Temple's bound with a proved gap for a 12-site piece of the triangular lattice in the Hubbard model

The sites, with one orbital each, lie on a triangular grid:

 1   2   3   4   5   6
   7       8       9  10
    11  12

The 16 nearest-neighbour bonds are 1–2–3–4–5–6, 9–10, 11–12, 1–7, 2–7, 3–8, 4–8, 5–9, 6–9, 6–10, 7–11 and 8–12. The Hamiltonian is H = −t Σ hᵢⱼ + U Σ nᵢ↑nᵢ↓, where hᵢⱼ = Σσ (c†ᵢσ cⱼσ + h.c.) hops along a bond. Here t = 1 and U = 8, so energies are in units of t.

With four electrons and total spin 0, this finite lattice model has 1,716 multiplets, with energies E₀ ≤ E₁ ≤ …. We bound E₀ from both sides, using only products of the Hamiltonian with vectors.

Bounds are rounded outwards: lower ones (including Temple's ρ) down, and upper ones (the mean energies) up. Differences and percentages come from the printed numbers.

Temple's inequality says that a state with mean energy m and variance σ² gives E₀ ≥ m − σ²/(ρ − m), provided that m < ρ ≤ E₁. It follows from ⟨(H − E₀)(H − ρ)⟩ ≥ 0. A Ritz value for E₁ is an upper bound, so it can't serve as ρ. But the repulsion is positive, so no level Eⱼ falls as U grows, and at U = 0 all are known. The one-electron levels are −2.7884, −2.4888, −1.8915, −1.1938, −0.2897, 0.4001, 0.6472, 1, 1.2083, 1.4373, 1.9593 and 2. Listing their occupations from the lowest up, the free singlets begin:

level | occupations | energy
E₀ | 22 | −10.5544
E₁ | 211 | −9.9571
E₂ | 121 | −9.6575
E₃ | 202 | −9.3598
E₄ | 2101 | −9.2594
E₅ | 112 | −9.0602
E₆ | 1201 | −8.9598

The free E₁ gives ρ = −9.958, but at U = 8 the best trial state has m = −9.2272717, which is above it. So start from E₆ ≥ −8.960 and raise U in steps, with the start and the steps planned from the numerical low spectrum up to the final U. Eⱼ ≥ x means that at most j levels lie below x, so finding i of them in a window under x leaves at most j − i below the window, there and at all larger U. Residuals verify each value to 10⁻⁴ (0.04 s in all, without the planning).

U | known | eigenvalues found below that | conclusion
0.2 | E₆ ≥ −8.960 | −8.9692 | E₅ ≥ −8.970
1 | E₅ ≥ −8.970 | −8.9743, −9.0135 | E₃ ≥ −9.014
1.8 | E₃ ≥ −9.014 | −9.0291 | E₂ ≥ −9.030
3.8 | E₂ ≥ −9.030 | −9.0425 | E₁ ≥ −9.043

So ρ = −9.043 is valid at U = 8, whereas such a chain from E₄ or E₅ is estimated to end near −9.30 or −9.14. The trial states are Lanczos vectors grown from the free ground singlet, which has Σ⟨nᵢ↑nᵢ↓⟩ = 0.0120 + 0.0392 + 0.0359 + 0.0221 + 0.0504 + 2×0.0754 + 0.0256 + 0.0213 + 0.0252 + 0.0037 + 0.0031 = 0.3893, and so m ≈ −10.5544 + 8×0.3893. The tridiagonal matrix begins with −7.44, 3.82, 12.06, −0.34, 3.53 on its diagonal and 4.40, 4.73, 8.68, 4.06 beside it. Lehmann's bound is Temple's for the vector of the same Krylov space that makes it highest. Widths are shares of the 1.79 that m gains in all.

Lanczos steps | m ≥ E₀ | σ² | ρ − m | Temple | width | Lehmann | width
0 | −7.440 | 19.4 | −1.603 | no bound | – | no bound | –
1 | −8.955 | 2.37 | −0.088 | no bound | – | no bound | –
2 | −9.0753 | 0.455 | 0.0323 | −23.2 | 789% | −21.7 | 705%
3 | −9.1648 | 0.284 | 0.1218 | −11.50 | 130% | −10.68 | 85%
4 | −9.194 | 0.119 | 0.151 | −9.99 | 44% | −9.68 | 27%
6 | −9.216 | 0.0271 | 0.173 | −9.38 | 9.2% | −9.303 | 4.9%
8 | −9.222 | 0.0112 | 0.179 | −9.285 | 3.5% | −9.250 | 1.6%
10 | −9.225 | 0.00663 | 0.182 | −9.262 | 2.1% | −9.237 | 0.67%
12 | −9.2267 | 0.00241 | 0.1837 | −9.240 | 0.74% | −9.2311 | 0.25%
15 | −9.22717 | 0.000409 | 0.18417 | −9.2294 | 0.12% | −9.22801 | 0.047%
20 | −9.2272717 | 0.0000176 | 0.1842717 | −9.227368 | 0.0054% | −9.227311 | 0.0022%

Taking E₀ ≈ −9.2272717, after six steps the upper bound is off by 0.011 and Temple's by 0.15. The inequality allows the admixed states to sit at ρ, 0.184 above E₀, while their typical excitation energy σ²/(m − E₀) is 0.0271/0.011 ≈ 2.5. The numerical E₁ ≈ −8.697 in place of ρ would narrow Temple's last bracket by a factor of 2.88. Temple's last bound is −9.227368, and Lehmann's best gives −9.227311 ≤ E₀ ≤ −9.2272717. This singlet is nondegenerate, with the next at least 0.1842717 higher.